Ground state of a quantum graph with two independent loops and four Dirichlet ends

The wires are AB, BH, CF, DE, EF, EH, BO, CO, FO, HO of length 1; AC, AD, DG, GI, GJ of length 3. On each, the Hamiltonian is −d²/dx². At an end marked O, ψ = 0. At the vertices A to J, ψ is continuous and its outgoing slopes add up to zero. Bound the lowest level λ₁.

Bounds are rounded outwards (lower ones down, upper ones up), and the tabulated energies are rounded up. Gaps come from the printed bounds.

The total length is 25, and cutting DG, GI or GJ would isolate a part from O, so rearrangement onto an interval with one free end gives λ₁ ≥ π²/2500 ≥ 0.00394.

The torsion function w solves −w″ = 1. Its vertex values, named after the vertices, obey Σ(own − neighbour's)/ℓ = Σℓ/2, summed over a vertex's wires, of lengths ℓ:

10A − 6B − 2C − 2D = 21
−2A + 6B − 2H = 3
−2A + 14C − 6F = 15
−2A + 10D − 6E − 2G = 21
−2D + 6E − 2F − 2H = 3
−2C − 2E + 6F = 3
−2D + 6G − 2I − 2J = 27
−2B − 2E + 6H = 3
−2G + 2I = 9
−2G + 2J = 9

So (A, B, C, D, E, F, G, H, I, J) = (2318, 1331, 1112, 4175, 2374, 1272, 9125, 1345, 10115, 10115)/220.

wire | ℓ | w, with x from the first end | maximum | ∫w | ∫w²
AB | 1 | 1159/110 − 877x/220 − x²/2 | 10.54 at A | 8.4 | 71.8
AC | 3 | 1159/110 − 18x/55 − x²/2 | 10.54 at A | 282/11 | 226.9
AD | 3 | 1159/110 + 949x/220 − x²/2 | 835/44 at D | 46.5 | 739.5
BH | 1 | 121/20 + 31x/55 − x²/2 | 6.209 at x = 31/55 | 6.2 | 38.0
CF | 1 | 278/55 + 27x/22 − x²/2 | 5.782 at F | 5.5 | 30.3
DE | 1 | 835/44 − 1691x/220 − x²/2 | 835/44 at D | 15.0 | 229.6
DG | 3 | 835/44 + 9x − x²/2 | 1825/44 at G | 4089/44 | 3005.7
EF | 1 | 1187/110 − 248x/55 − x²/2 | 10.79 at E | 8.4 | 72.1
EH | 1 | 1187/110 − 919x/220 − x²/2 | 10.79 at E | 8.5 | 74.7
GI | 3 | 1825/44 + 3x − x²/2 | 2023/44 at I | 5871/44 | 5940.1
GJ | 3 | 1825/44 + 3x − x²/2 | 2023/44 at J | 5871/44 | 5940.1
BO | 1 | 121/20 − 111x/20 − x²/2 | 121/20 at B | 3.1 | 12.7
CO | 1 | 278/55 − 501x/110 − x²/2 | 5.055 at C | 2.6 | 8.9
FO | 1 | 318/55 − 581x/110 − x²/2 | 5.782 at F | 3.0 | 11.6
HO | 1 | 269/44 − 247x/44 − x²/2 | 269/44 at H | 3.1 | 13.0

For a positive function, the least value of −w″/w is a lower bound (Barta), so λ₁ ≥ 1/max w ≥ 0.02174. As a trial state, w gives λ₁ ≤ ∫w/∫w² ≈ 495.7/16415, at most 0.03020.

A bound on λ₂ comes from the trace of the Green function. Between vertices it is the inverse R of the conductance matrix, and 220R has the lower triangle

A: 214
B: 88 121
C: 46 22 124
D: 100 55 40 295
E: 62 44 38 140 166
F: 36 22 54 60 68 114
G: 100 55 40 295 140 60 955
H: 50 55 20 65 70 30 65 115
I: 100 55 40 295 140 60 955 65 1615
J: 100 55 40 295 140 60 955 65 955 1615

Setting ψ = 0 at all vertices lowers no level, and reduces Σ1/λₙ by T = Σℓ(Rᵤᵤ + Rᵤᵥ + Rᵥᵥ)/3 = (423 + 1152 + 1827 + 291 + 292 + 601 + 4635 + 348 + 351 + 10575 + 10575 + 121 + 124 + 114 + 115)/660 = 7886/165. It leaves the lowest levels π²/9 and π²/9. So 1/λ₁ ≤ T + 9/π², or λ₁ ≥ 0.02053, and 1/λ₂ ≤ T + 18/π² − 1/0.03020, or λ₂ ≥ 0.0605.

The energy of w is 495.7/16415 ≈ 0.03020, and its variance is 25/16415 − 0.03020² ≈ 0.000611. Temple's bound is 0.03020 − 0.000611/(0.0605 − 0.03020), so λ₁ ≥ 0.01003, no better than Barta's 0.02174. Each further step solves −v″ = w and replaces w by v. The table gives its energy and variance, and Temple's bound both with λ₂ ≥ 0.0605 and with λ₂ ≥ 0.193, which an exact count of levels proves.

step | upper | variance | lower, with 0.0605 | with 0.193 | smaller gap/upper | time so far
1 | 0.03020 | 0.000611 | 0.01003 | 0.02644 | 12% | <1 ms
2 | 0.027705 | 8.27×10⁻⁶ | 0.027452 | 0.027654 | 0.18% | 3 ms
3 | 0.027656942 | 1.65×10⁻⁷ | 0.02765191 | 0.02765594 | 0.0036% | 4 ms
4 | 0.027655970 | 3.354×10⁻⁹ | 0.027655867 | 0.027655949 | 7.6×10⁻⁵% | 7 ms